Ground-state positivity for the XXZ model on an open chain of three sites

Each site has a spin ½ with Pauli matrices X, Y, Z, and a string is a product of these. Without a trial state, bound ⟨O⟩ from below in every ground state, for
  (a) H = −3X₁X₂ − 3Y₁Y₂ − 3X₂X₃ − 3Y₂Y₃ − Z₁Z₂ − Z₂Z₃
    O = X₂X₃
  (b) H = X₁X₂ + Y₁Y₂ + X₂X₃ + Y₂Y₃ + 2Z₁Z₂ + 2Z₂Z₃
    O = −X₂X₃

Lower bounds are rounded down. Percentages come from the rounded numbers as printed.

(a) No operator A can lower a ground state's energy E₀, so ⟨A†[H, A]⟩ = ⟨A†(H − E₀)A⟩ ≥ 0. Write Re for the Hermitian part. A commutator with H has mean 0 in any eigenstate. Take
  A₁ = 3Y₂ + iX₁Z₂ + 3Y₁ + 3Y₃ + 4iZ₁X₂ + 3iX₂Z₃
    [H, A₁] = −12iX₁Z₂ + 8Y₂ − 12iZ₁X₂ + 6X₁X₂Y₃ − 22Y₁ − 18Y₁Z₂Z₃ − 12iZ₂X₃ − 6X₁Y₂X₃ − 12iX₂Z₃ − 18Y₃ − 24Z₁Z₂Y₃ + 14Z₁Y₂Z₃
    Re(A₁†[H, A₁]) = −192 + 170X₁X₂ − 92Z₁Z₂ − 48Y₁Y₂ − 72Y₁Y₃ + 132X₂X₃ − 48X₁X₃ − 46Z₂Z₃ + 36Y₂Y₃ − 60Z₁Z₃
  A₂ = 7Y₃ + 7iX₂Z₃ + 2X₁X₂Y₃ + 2Y₂
    [H, A₂] = −12iX₁Z₃ − 42Y₃ − 42Y₁Z₂Z₃ − 38iX₂Z₃ + 2iZ₂X₃ + 14Y₂ + 14Z₁Y₂Z₃ + 4iZ₁X₂
    Re(A₂†[H, A₂]) = −532 − 168X₁X₂ + 160X₁X₃ + 294Y₁Y₂ + 106Z₁Z₂ + 8Y₁Y₃ + 580X₂X₃ + 36Z₂Z₃ + 28Y₂Y₃ + 56Z₁Z₃
  i[H, Y₁Z₂X₃]/2 = 3X₂X₃ − 3Y₁Y₂ − X₁X₃ + Y₁Y₃, whose mean is 0
  i[H, Z₁Y₂X₃]/2 = 3X₁X₃ + 3Z₁Z₂ − 3Z₁Z₃ − X₂X₃, whose mean is 0
Let W = Re(A₁†[H, A₁]) + Re(A₂†[H, A₂]) + 81(i[H, Y₁Z₂X₃]/2) − 5(i[H, Z₁Y₂X₃]/2), and compare it with O term by term:
operator | coefficient in W | in 960·O
X₂X₃ | 132 + 580 + 81·3 − 5·(−1) = 960 | 960
X₁X₂ | 170 − 168 = 2 | 0
Z₁Z₂ | −92 + 106 − 5·3 = −1 | 0
Y₁Y₂ | −48 + 294 + 81·(−3) = 3 | 0
Y₁Y₃ | −72 + 8 + 81 = 17 | 0
X₁X₃ | −48 + 160 + 81·(−1) − 5·3 = 16 | 0
Z₂Z₃ | −46 + 36 = −10 | 0
Y₂Y₃ | 36 + 28 = 64 | 0
Z₁Z₃ | −60 + 56 − 5·(−3) = 11 | 0
1 | −192 − 532 = −724 | 0
So 960·O = W + 724 − 2X₁X₂ + Z₁Z₂ − 3Y₁Y₂ − 17Y₁Y₃ − 16X₁X₃ + 10Z₂Z₃ − 64Y₂Y₃ − 11Z₁Z₃. As ⟨W⟩ ≥ 0 and no string's mean exceeds 1 in size, ⟨O⟩ ≥ (724 − 2 − 1 − 3 − 17 − 16 − 10 − 64 − 11)/960 = 5/8 = 0.625.

Numerically (uncertified) the least mean is 0.702, of which the bound proves 89%.

(b) Squares have nonnegative means in any state. Take
  A₁ = 6Z₂X₃ − 2iY₁ − 9iY₃ − X₂Z₃
    [H, A₁] = −12iX₁Y₂X₃ + 4Z₁X₂ + 12iY₁X₂X₃ − 16iY₂ + 2iY₁Z₂Z₃ + 18X₂Z₃ + 26iY₃ − 36Z₂X₃ − 8X₁Z₂ − 4iZ₁Y₂Z₃
    Re(A₁†[H, A₁]) = −468 − 80X₁X₂ − 42Y₁Y₂ − 308X₂X₃ − 28Y₁Y₃ + 288Y₂Y₃ − 500Z₂Z₃ − 20Z₁Z₂ − 48X₁X₃ − 4Z₁Z₃
  A₂ = 3Z₁Z₂ + iZ₁Y₂X₃ − iZ₁X₂Y₃
    [H, A₂] = −2Y₁Y₃ − 2X₁X₃ − 6iZ₁Y₂X₃ − 4Z₁Z₂ + 4Z₁Z₃ + 6iZ₁X₂Y₃ + 4X₂X₃ + 4Y₂Y₃
    Re(A₂†[H, A₂]) = −24 − 2X₁X₂ − 2Y₁Y₂ − 26X₂X₃ + 24Z₂Z₃ − 26Y₂Y₃ − 8Z₁Z₂ + 8Z₁Z₃
  A₃ = 13Y₂ − 4iX₁Z₂ + 3Y₁ + 9iX₂Z₃
    A₃†A₃ = 275 + 104X₁X₂ + 78Y₁Y₂ + 234Z₂Z₃ − 24Z₁Z₂
  i[H, Y₁Z₂X₃]/2 = −X₂X₃ + Y₁Y₂ + 2X₁X₃ − 2Y₁Y₃, whose mean is 0
  i[H, Z₁Y₂X₃]/2 = −X₁X₃ − Z₁Z₂ + Z₁Z₃ + 2X₂X₃, whose mean is 0
Let W = Re(A₁†[H, A₁]) + 11Re(A₂†[H, A₂]) + A₃†A₃ − 14(i[H, Y₁Z₂X₃]/2) − 76(i[H, Z₁Y₂X₃]/2):
operator | in W | in 732·O
X₂X₃ | −308 + 11·(−26) − 14·(−1) − 76·2 = −732 | −732
X₁X₂ | −80 + 11·(−2) + 104 = 2 | 0
Y₁Y₂ | −42 + 11·(−2) + 78 − 14 = 0 | 0
Y₁Y₃ | −28 − 14·(−2) = 0 | 0
Y₂Y₃ | 288 + 11·(−26) = 2 | 0
Z₂Z₃ | −500 + 11·24 + 234 = −2 | 0
Z₁Z₂ | −20 + 11·(−8) − 24 − 76·(−1) = −56 | 0
X₁X₃ | −48 − 14·2 − 76·(−1) = 0 | 0
Z₁Z₃ | −4 + 11·8 − 76 = 8 | 0
1 | −468 + 11·(−24) + 275 = −457 | 0
So 732·O = W + 457 − 2X₁X₂ − 2Y₂Y₃ + 2Z₂Z₃ + 56Z₁Z₂ − 8Z₁Z₃. Thus ⟨O⟩ ≥ (457 − 2 − 2 − 2 − 56 − 8)/732 = 129/244 ≥ 0.5286.

Numerically the least mean is 0.577, of which the bound proves 92%.